The vorticity at which a superconducting ring nucleates in a non-uniform field

The linearized Ginzburg–Landau operator H = (−i∇ − A)² acts on the continuum ring 2/3 < r < 1, with ∂ψ/∂r = 0 at r = 2/3 and ∂ψ/∂r = 0 at r = 1. The field is B = 6 − 4r², in the hole too, so A_φ = 3r − r³. Which angular factor e^(imφ) has the lowest level E, and what is E?

Bounds are rounded outwards (lower ones down, upper ones up). Gaps come from the printed numbers.

The enclosed flux is Φ = 3r² − r⁴ quanta, and sector m has the potential (m − Φ)²/r². Since 92/81 ≤ Φ ≤ 2, any m < 1 or m > 2 has a higher potential everywhere than the nearer of those two, and can't be lowest. Put r = 2/3 + (1/3)x and call the radial function f(x). For f > 0 obeying the boundary conditions, a sector's lowest level lies within the range of Hf/f (Barta). When its numerator and denominator are expanded in x^j(1 − x)^(n − j), with n the larger degree, Hf/f is a weighted mean of the ratios of their coefficients. Numerical solutions suggest separating the sectors at 0.48.

m = 2: Hf = [−(26244 + 26244x + 6561x²)f″ − (13122 + 6561x)f′ + (4900 − 10640x + 5356x² + 1576x³ − 1067x⁴ − 200x⁵ + 58x⁶ + 16x⁷ + x⁸)f]/(2916 + 2916x + 729x²), with f′(1) = 0 and f′(0) = 0.
  f = 74 + 5x² − 6x³ + 2x⁴, f′ = 10x − 18x² + 8x³,
  Hf/f = (100160 − 236236x + 840748x² − 346514x³ − 188490x⁴ − 60336x⁵ + 213x⁶ + 9738x⁷ − 570x⁸ − 668x⁹ + 25x¹⁰ + 26x¹¹ + 2x¹²)/(215784 + 215784x + 68526x² − 2916x³ − 8019x⁴ + 1458x⁵ + 1458x⁶).
The ratios are 100160/215784 ≈ 0.46, 965684/2805192 ≈ 0.34, 4852712/16683894 ≈ 0.29, 17103186/60022944 ≈ 0.28, 45126804/145466847 ≈ 0.31, 88215840/250165098 ≈ 0.35, 125156853/313009272 ≈ 0.40, 126581940/287084574 ≈ 0.44, 89262891/191556414 ≈ 0.47, 42270336/90686142 ≈ 0.47, 12527136/28916514 ≈ 0.43, 2007666/5576850 ≈ 0.36, 118098/492075 ≈ 0.24, all below 0.48.

m = 1: Hf = [−(26244 + 26244x + 6561x²)f″ − (13122 + 6561x)f′ + (121 + 1672x + 5842x² + 280x³ − 1229x⁴ − 200x⁵ + 58x⁶ + 16x⁷ + x⁸)f]/(2916 + 2916x + 729x²).
  f = 105 − 3x² + 2x³, f′ = −6x + 6x²,
  Hf/f = (170169 + 96828x + 298119x² − 93472x³ − 143227x⁴ − 10156x⁵ + 10337x⁶ − 178x⁷ − 469x⁸ + 68x⁹ + 29x¹⁰ + 2x¹¹)/(306180 + 306180x + 67797x² − 2916x³ + 3645x⁴ + 1458x⁵).
The ratios are 170169/306180 ≈ 0.5558, 1968687/3674160 ≈ 0.5358, 10625694/19969497 ≈ 0.5321, 35024744/64905057 ≈ 0.5396, 77616411/140202009 ≈ 0.5536, 120363993/211393233 ≈ 0.5694, 132288930/227076939 ≈ 0.5826, 102395826/173824947 ≈ 0.5891, 54390933/92949687 ≈ 0.5852, 18772479/33075459 ≈ 0.5676, 3761640/7050888 ≈ 0.5335, 328050/682344 ≈ 0.4808, all above 0.48.

So the ground state has m = 2. Polynomials fitted to flatten Hf/f about the numerical energies, checked exactly, for it and for m = 1, which lies about 0.177 higher:
degree | E ≥ | E ≤ | m = 1 level ≥ | ≤ | E's gap/splitting | seconds
3 | 0.13 | 0.91 | 0.499 | 0.580 | 4.4 | 0.01
4 | 0.29 | 0.46 | 0.531 | 0.573 | 0.96 | 0.01
6 | 0.3725 | 0.3759 | 0.55140 | 0.55190 | 0.019 | 0.02
8 | 0.374131 | 0.374210 | 0.5516411 | 0.5516482 | 4.5e-4 | 0.03
11 | 0.37416998 | 0.37417018 | 0.551644613 | 0.551644629 | 1.1e-6 | 0.05

The candidate sectors' lowest levels are about 0.5516 (m = 1) and 0.3742 (m = 2). The commutator bound H ≥ B would claim 2, which is false here: it omits a boundary term.

The lowest sector as B is scaled:
factor | m | lower | upper
0.3 | 0 | 0.3283 | 0.3284
0.55 | 1 | 0.0577 | 0.0578
0.85 | 1 | 0.2232 | 0.2233
1 | 2 | 0.3741 | 0.3742
1.1 | 2 | 0.2302 | 0.2303
So E is lower at factor 0.55 than at 0.3, although the field is stronger.